Zero-point energy of ¹⁴N¹⁶O⁺ from local energies

The ¹Σ⁺ state of ¹⁴N¹⁶O⁺, not rotating, is modelled in cm⁻¹ on the whole line by

H = −15.26 d²/dx² + V, V = 91300y² − 3000y³ + 2000y⁴, y = 1 − e⁻ˣ < 1.

Here x = 2.6(r − 1.068) for a bond length r in Å, and the reduced mass 7.4664 u gives the kinetic coefficient K = 15.26. V was fitted to CCSD(T)/def2-TZVPP energies from 0.91 to 1.30 Å (rms error 10 cm⁻¹ about its unrounded minimum) and made to keep a single well outside that range; the rounded numbers define H.

Enclose the lowest eigenvalue E₀, and test the spectroscopic formulas for ¹⁴N¹⁶O⁺ against it. All claims are about this model, not about experiment.

Bounds, including any figure marked "at least", are rounded outwards (lower ones down, upper ones up). Slacks and percentages come from the printed numbers.

Expanding, V = 91300(x² − 1.033x³ + 0.6545x⁴ + …). Perturbation theory then gives levels Y₀₀ + ωₑ(v + ½) − ωₑxₑ(v + ½)², with ωₑ = 2√(15.26·91300) = 2360.71006, ωₑxₑ = 15.54160 and Dunham's constant Y₀₀ = 0.18443.

A Morse curve D(y − η)² has levels (2v + 1)√(KD)(1 − η) − K(v + ½)². With D = 90175 and η = 0, V minus that curve is about 1125y² − 3000y³ + 2000y⁴, which is at least −0.01 (lowest at y = 0.000). So

E₀ ≥ √(15.26·90175) − 15.26/4 − 0.01 ≥ 1169.2.

For A = d/dx + W(y), H = K A†A + U with U = V − KW² + K(1 − y)dW/dy, so E₀ ≥ min U. A linear W repeats the Morse comparison. A term wy² in W would cancel the −3000y³ at w ≈ −1.27, and keeps U bounded below for |w| < √(2000/15.26) = 11.4. Take

W = −0.51641 + 77.368y − 1.27y²,
U ≈ 1176.566 − 0.01194y − 24.68y² − 1.185y³ + 1975y⁴.

U has minima 1176.491 at y = −0.079 and 1176.488 at y = 0.079, so E₀ ≥ 1176.48. That removes 98% of the Morse bound's slack. It is still 0.17 under the best upper bound below, 1176.652738. In an uncertified grid solution the discarded K⟨A†A⟩ accounts for 6.6×10⁻⁵ cm⁻¹, and the rest is the mean of U above the bound.

From above, take φ = exp(−76.88x − 77.4e⁻ˣ). Integrating by parts, 154.8⟨yⁿ⁺¹⟩ = (1.04 − n)⟨yⁿ⟩ + n⟨yⁿ⁻¹⟩, so ⟨y⟩ = 0.006718, ⟨y²⟩ = 0.0064616843, ⟨y³⟩ = 4.6728×10⁻⁵ and ⟨y⁴⟩ = 0.00012463. The kinetic energy is 15.26·76.88/2, and

E₀ ≤ ⟨H⟩ ≈ 586.59440 + 589.95178 − 0.14018 + 0.24927, at most 1176.6553.

The local energy Hφ/φ ≈ 1177 + 47.24y − 119y² − 3000y³ + 2000y⁴ has variance σ² = 16.592. Also V ≥ 90000y², which puts E₁ above 3481. Temple's inequality, E₀ ≥ ⟨H⟩ − σ²/(E₁ − ⟨H⟩), then lowers ⟨H⟩ by 16.592/(3481 − 1176.6553) ≈ 0.00720, to E₀ ≥ 1176.6480.

Now multiply φ by a polynomial F(y). Any positive ψ gives Barta's bound E₀ ≥ min Hψ/ψ, which is the factorization with W = −ψ′/ψ; a linear program chooses F for it. Temple's bound uses the F of lowest energy (Ritz's). Each slack is the distance below 1176.652738, relative to the anharmonic shift |E₀ − ωₑ/2| = 3.70.

degree ≤ | Barta | slack | Temple | slack | Ritz (upper) | time
0 | 105.2 | 29000% | 1176.6480 | 0.13% | 1176.6553 | 300 ms
2 | none better | – | 1176.6481 | 0.13% | 1176.6550 | 400 ms
4 | none better | – | 1176.652737 | 2.7×10⁻⁵% | 1176.652738 | 600 ms
6 | none better | – | 1176.652737 | 2.7×10⁻⁵% | 1176.652738 | 1.1 s
8 | none better | – | 1176.652737 | 2.7×10⁻⁵% | 1176.652738 | 2.1 s

As x → ∞ (y → 1) the local energy tends to V(1) − Kp² = 90300 − 15.26·76.88² = 105.245056 for every F that is positive at y = 1, because φ decays faster than the true state. No Barta bound of this form can pass that value.

No Barta bound in the table passes Temple's for φ alone. For ¹⁴N¹⁶O⁺ the best enclosure is 1176.652737 ≤ E₀ ≤ 1176.652738 cm⁻¹. Hence ωₑ/2 = 1180.36 is too high by at least 3.7, ωₑ/2 − ωₑxₑ/4 = 1176.470 is too low by at least 0.18 and ωₑ/2 − ωₑxₑ/4 + Y₀₀ = 1176.65406 is too high by at least 0.0013.

Gaps and ratios use the printed bounds unless stated. Intermediate decimals and uncertified values are each rounded from full precision. The final lower bound is the table's at degree 4, and the worked certificates are lower rungs.